From DQG towards DQG+T1+T2, one inequality at a time: HPN⁺, (4e, 4o)

The model geometry is linear, with these bond lengths in Å: P–N 1.49; P–H 1.44. H is the Coulomb Hamiltonian of 4 electrons in the 4 natural orbitals of a ¹A₁ CASSCF/cc-pVDZ solution, with 9 inner orbitals (7 a₁, 1 b₁, 1 b₂) kept full. This finite model is defined by its integrals in double precision, and its lower bounds say nothing about the continuum.

Orbitals (C2v labels; main atomic weights):
1 (b₁), 2 (b₂): π(P–N); N 2p 52%, P 3p 47%
3 (b₁), 4 (b₂): π*(P–N); P 3p 52%, N 2p 47%

The determinant Φ with occupations |2200⟩ lies at −395.2921 hartree. E is H's lowest singlet eigenvalue, in millihartree (mEh) from there, and −E will be called the correlation energy. Starting from the DQG lower bound, how much does each short violated inequality of type T1 or T2 buy?

Energy bounds are rounded outwards (lower ones down, upper ones up). The gaps and percentages that follow come from the printed numbers.

⟨H⟩ is linear in the one- and two-electron density matrices (the moments), so its minimum under conditions that every state obeys is a lower bound, here certified in interval arithmetic. The minimizing moments are called the optimum. With annihilators a, occupations n = a†a and their total N, ⟨B†B⟩ ≥ 0 for any linear combination B of monomials aa (D), a†a† (Q) or a†a (G). For aaa (T1) or a†aa (T2), the three-electron terms cancel in ⟨B†B + BB†⟩ ≥ 0. The moments are spin-invariant, and obey the sum rules ⟨X(N − 4)⟩ = ⟨XS_z⟩ = 0 for X = 1 or a†a.

Full CI (12 ¹A₁ functions) gives a state Ψ with the leading weights |2200⟩ 0.8968, |1111⟩ 0.0332, |0220⟩ 0.0317, |2002⟩ 0.0317, |0022⟩ 0.0054, |2020⟩ 0.0006 and occupations 1.891, 1.891, 0.109, 0.109. Ψ proves E ≤ −99.711 and is numerically exact, so a lower bound's gap to that is its own slack. DQG gives E ≥ −104.27, a gap of 4.6% of the correlation energy, and DQG+T1+T2 gives E ≥ −101.145 (1.4%, in 0.07 s). Each step below finds a few monomials that expose a violation in the last optimum, imposes the condition on all their combinations (a small block of its matrix), and minimizes again. Progress is given as a share of the way from DQG to DQG+T1+T2. Moments are uncertified, and those of the DQG optimum include the occupations 1.880, 1.880, 0.120, 0.120.

Step 1. The optimum violates T1 on orbitals 1, 2 [π(P–N)] and 4 [π*(P–N)]. Take B₁ = a₄↓a₂↑a₁↑ and B₂ = a₄↑a₂↑a₁↓ (braces are anticommutators).
rounded mean of | Ψ | DQG
{B₁†, B₁} = n₁↑n₂↑n₄↓ + (1−n₁↑)(1−n₂↑)(1−n₄↓) = 1 − n₁↑ − n₂↑ − n₄↓ + n₁↑n₂↑ + n₁↑n₄↓ + n₂↑n₄↓ | 0.0065 | 0.0054
{B₂†, B₂} = n₁↓n₂↑n₄↑ + (1−n₁↓)(1−n₂↑)(1−n₄↑) | 0.0046 | 0.0051
{B₁†, B₂} = [n₂↑ + (1−n₂↑)]a†₁↑a†₄↓a₄↑a₁↓ = a†₁↑a†₄↓a₄↑a₁↓ | 0.0055 | 0.0082
For B = B₁ − B₂, the last column gives ⟨B†B + BB†⟩ = 0.0054 + 0.0051 − 2×0.0082 = −0.0059, against 0.0001 in Ψ. Then E ≥ −104.17, up by 0.10, and 3.2% of the way.

Step 2. The optimum violates T1 on orbitals 1, 2 [π(P–N)] and 3, 4 [π*(P–N)]. Take B₁ = a₄↓a₂↑a₁↑ and B₂ = a₃↑a₁↓a₁↑.
rounded mean of | Ψ | after step 1
{B₁†, B₁} = n₁↑n₂↑n₄↓ + (1−n₁↑)(1−n₂↑)(1−n₄↓) = 1 − n₁↑ − n₂↑ − n₄↓ + n₁↑n₂↑ + n₁↑n₄↓ + n₂↑n₄↓ | 0.0065 | 0.0072
{B₂†, B₂} = n₁↑n₁↓n₃↑ + (1−n₁↑)(1−n₁↓)(1−n₃↑) | 0.0012 | −0.0009
{B₁†, B₂} = [n₁↑ + (1−n₁↑)]a†₂↑a†₄↓a₃↑a₁↓ = a†₂↑a†₄↓a₃↑a₁↓ | 0.0028 | 0.0065
The last column's −0.0009 for B₂ is already impossible, and the cross term makes it worse. For B = B₁ − B₂, ⟨B†B + BB†⟩ = 0.0072 − 0.0009 − 2×0.0065 = −0.0067, against 0.0021 in Ψ. Then E ≥ −103.47, up by 0.70, and 26% of the way.

Step 3. The optimum violates T1 on orbitals 1, 2 [π(P–N)] and 3 [π*(P–N)]. Take B₁ = a₃↓a₂↑a₁↑ and B₂ = a₃↑a₂↓a₁↑.
rounded mean of | Ψ | after step 2
{B₁†, B₁} = n₁↑n₂↑n₃↓ + (1−n₁↑)(1−n₂↑)(1−n₃↓) = 1 − n₁↑ − n₂↑ − n₃↓ + n₁↑n₂↑ + n₁↑n₃↓ + n₂↑n₃↓ | 0.0065 | 0.0070
{B₂†, B₂} = n₁↑n₂↓n₃↑ + (1−n₁↑)(1−n₂↓)(1−n₃↑) | 0.0046 | 0.0037
{B₁†, B₂} = [n₁↑ + (1−n₁↑)]a†₂↑a†₃↓a₃↑a₂↓ = a†₂↑a†₃↓a₃↑a₂↓ | 0.0055 | 0.0072
For B = B₁ − B₂, the last column gives ⟨B†B + BB†⟩ = 0.0070 + 0.0037 − 2×0.0072 = −0.0037, against 0.0001 in Ψ. Then E ≥ −103.39, up by 0.08, and 28% of the way.

Step 4. The optimum violates T1 on orbitals 1, 2 [π(P–N)] and 3, 4 [π*(P–N)]. Take B₁ = a₃↓a₃↑a₂↑ and B₂ = a₄↑a₃↓a₁↑.
rounded mean of | Ψ | after step 3
{B₁†, B₁} = n₂↑n₃↑n₃↓ + (1−n₂↑)(1−n₃↑)(1−n₃↓) = 1 − n₂↑ − n₃↑ − n₃↓ + n₂↑n₃↑ + n₂↑n₃↓ + n₃↑n₃↓ | 0.0634 | 0.0713
{B₂†, B₂} = n₁↑n₃↓n₄↑ + (1−n₁↑)(1−n₃↓)(1−n₄↑) | 0.0221 | 0.0241
{B₁†, B₂} = −[n₃↓ + (1−n₃↓)]a†₂↑a†₃↑a₄↑a₁↑ = −a†₂↑a†₃↑a₄↑a₁↑ | 0.0374 | 0.0433
In the last column the cross term's size exceeds the Cauchy–Schwarz limit √(0.0713×0.0241) = 0.0415. For B = B₁ − 2B₂, ⟨B†B + BB†⟩ = 0.0713 + 4×0.0241 − 4×0.0433 = −0.0055, against 0.0022 in Ψ. Then E ≥ −102.99, up by 0.40, and 41% of the way.

Step 5. The optimum violates T1 on orbitals 1, 2 [π(P–N)] and 3, 4 [π*(P–N)]. Take B₁ = a₄↓a₄↑a₁↑ and B₂ = a₄↑a₃↑a₂↓.
rounded mean of | Ψ | after step 4
{B₁†, B₁} = n₁↑n₄↑n₄↓ + (1−n₁↑)(1−n₄↑)(1−n₄↓) = 1 − n₁↑ − n₄↑ − n₄↓ + n₁↑n₄↑ + n₁↑n₄↓ + n₄↑n₄↓ | 0.0634 | 0.0698
{B₂†, B₂} = n₂↓n₃↑n₄↑ + (1−n₂↓)(1−n₃↑)(1−n₄↑) | 0.0065 | 0.0086
{B₁†, B₂} = −[n₄↑ + (1−n₄↑)]a†₁↑a†₄↓a₃↑a₂↓ = −a†₁↑a†₄↓a₃↑a₂↓ | 0.0203 | 0.0261
In the last column the cross term's size exceeds the Cauchy–Schwarz limit √(0.0698×0.0086) = 0.0245. For B = B₁ − 3B₂, ⟨B†B + BB†⟩ = 0.0698 + 9×0.0086 − 6×0.0261 = −0.0094, against 0.0001 in Ψ. Then E ≥ −102.84, up by 0.15, and 46% of the way.

Step 6. The optimum violates T1 on orbitals 1, 2 [π(P–N)] and 3, 4 [π*(P–N)]. Take B₁ = a₃↑a₂↓a₁↑ and B₂ = a₄↑a₂↓a₂↑.
rounded mean of | Ψ | after step 5
{B₁†, B₁} = n₁↑n₂↓n₃↑ + (1−n₁↑)(1−n₂↓)(1−n₃↑) = 1 − n₁↑ − n₂↓ − n₃↑ + n₁↑n₂↓ + n₁↑n₃↑ + n₂↓n₃↑ | 0.00464 | 0.00468
{B₂†, B₂} = n₂↑n₂↓n₄↑ + (1−n₂↑)(1−n₂↓)(1−n₄↑) | 0.00124 | 0.00093
{B₁†, B₂} = [n₂↓ + (1−n₂↓)]a†₁↑a†₃↑a₄↑a₂↑ = a†₁↑a†₃↑a₄↑a₂↑ | −0.00240 | −0.00281
For B = B₁ + 2B₂, the last column gives ⟨B†B + BB†⟩ = 0.00468 + 4×0.00093 − 4×0.00281 = −0.00284, against 0.00000 in Ψ. Then E ≥ −102.77, up by 0.07, and 48% of the way.

Step 7. The optimum violates T1 on orbitals 1, 2 [π(P–N)] and 3, 4 [π*(P–N)]. Take B₁ = a₃↑a₂↓a₂↑, B₂ = a₄↓a₂↑a₁↑ and B₃ = a₃↓a₃↑a₁↑.
rounded mean of | Ψ | after step 6
{B₁†, B₁} = n₂↑n₂↓n₃↑ + (1−n₂↑)(1−n₂↓)(1−n₃↑) = 1 − n₂↑ − n₂↓ − n₃↑ + n₂↑n₂↓ + n₂↑n₃↑ + n₂↓n₃↑ | 0.06345 | 0.06834
{B₂†, B₂} = n₁↑n₂↑n₄↓ + (1−n₁↑)(1−n₂↑)(1−n₄↓) | 0.00648 | 0.00937
{B₃†, B₃} = n₁↑n₃↑n₃↓ + (1−n₁↑)(1−n₃↑)(1−n₃↓) | 0.00124 | 0.00126
{B₁†, B₂} = −[n₂↑ + (1−n₂↑)]a†₂↓a†₃↑a₄↓a₁↑ = −a†₂↓a†₃↑a₄↓a₁↑ | 0.02027 | 0.02549
{B₁†, B₃} = −[n₃↑ + (1−n₃↑)]a†₂↑a†₂↓a₃↓a₁↑ = −a†₂↑a†₂↓a₃↓a₁↑ | −0.00002 | −0.00061
{B₂†, B₃} = [n₁↑ + (1−n₁↑)]a†₂↑a†₄↓a₃↓a₃↑ = a†₂↑a†₄↓a₃↓a₃↑ | −0.00002 | 0.00074
For B = B₁ − 3B₂ + 2B₃, the last column gives ⟨B†B + BB†⟩ = 0.06834 + 9×0.00937 + 4×0.00126 − 6×0.02549 − 4×0.00061 − 12×0.00074 = −0.00655, against 0.00527 in Ψ. Then E ≥ −102.76, up by 0.01, and 48% of the way.

Step 8. The optimum violates T1 on orbitals 1, 2 [π(P–N)] and 3, 4 [π*(P–N)]. Take B₁ = a₄↑a₁↓a₁↑, B₂ = a₃↓a₂↑a₁↑ and B₃ = a₄↓a₄↑a₂↑.
rounded mean of | Ψ | after step 7
{B₁†, B₁} = n₁↑n₁↓n₄↑ + (1−n₁↑)(1−n₁↓)(1−n₄↑) = 1 − n₁↑ − n₁↓ − n₄↑ + n₁↑n₁↓ + n₁↑n₄↑ + n₁↓n₄↑ | 0.06345 | 0.06822
{B₂†, B₂} = n₁↑n₂↑n₃↓ + (1−n₁↑)(1−n₂↑)(1−n₃↓) | 0.00648 | 0.00924
{B₃†, B₃} = n₂↑n₄↑n₄↓ + (1−n₂↑)(1−n₄↑)(1−n₄↓) | 0.00124 | 0.00133
{B₁†, B₂} = [n₁↑ + (1−n₁↑)]a†₁↓a†₄↑a₃↓a₂↑ = a†₁↓a†₄↑a₃↓a₂↑ | −0.02027 | −0.02528
{B₁†, B₃} = −[n₄↑ + (1−n₄↑)]a†₁↑a†₁↓a₄↓a₂↑ = −a†₁↑a†₁↓a₄↓a₂↑ | −0.00002 | −0.00073
{B₂†, B₃} = −[n₂↑ + (1−n₂↑)]a†₁↑a†₃↓a₄↓a₄↑ = −a†₁↑a†₃↓a₄↓a₄↑ | 0.00002 | −0.00047
For B = B₁ + 3B₂ + B₃, the last column gives ⟨B†B + BB†⟩ = 0.06822 + 9×0.00924 + 0.00133 − 6×0.02528 − 2×0.00073 − 6×0.00047 = −0.00325, against 0.00147 in Ψ. Then E ≥ −102.75, up by 0.01, and 49% of the way.

Some later steps, taken in the same way:
step | type | the block's lowest eigenvalue | E ≥ | of the way | gap over −E
10 | T1 | −0.00029 | −102.74 | 49% | 3.0%
15 | T1 | −0.000069 | −102.71 | 50% | 3.0%
20 | T1 | −0.000039 | −102.70 | 50% | 3.0%
30 | T1 | −0.000008 | −102.70 | 50% | 3.0%
35 | T1 | −0.000003 | −102.70 | 50% | 3.0%

At step 10, withdrawing the block of step 1, 2, 3, 4, 5, 6, 7 or 8 would cost under 0.01, under 0.01, under 0.01, under 0.01, under 0.01, 0.07, under 0.01 or 0.01 mEh. After step 35 the search finds nothing more to add. After step 35, the whole matrices still have an eigenvalue of −0.00002 in T1 and −0.0040 in T2.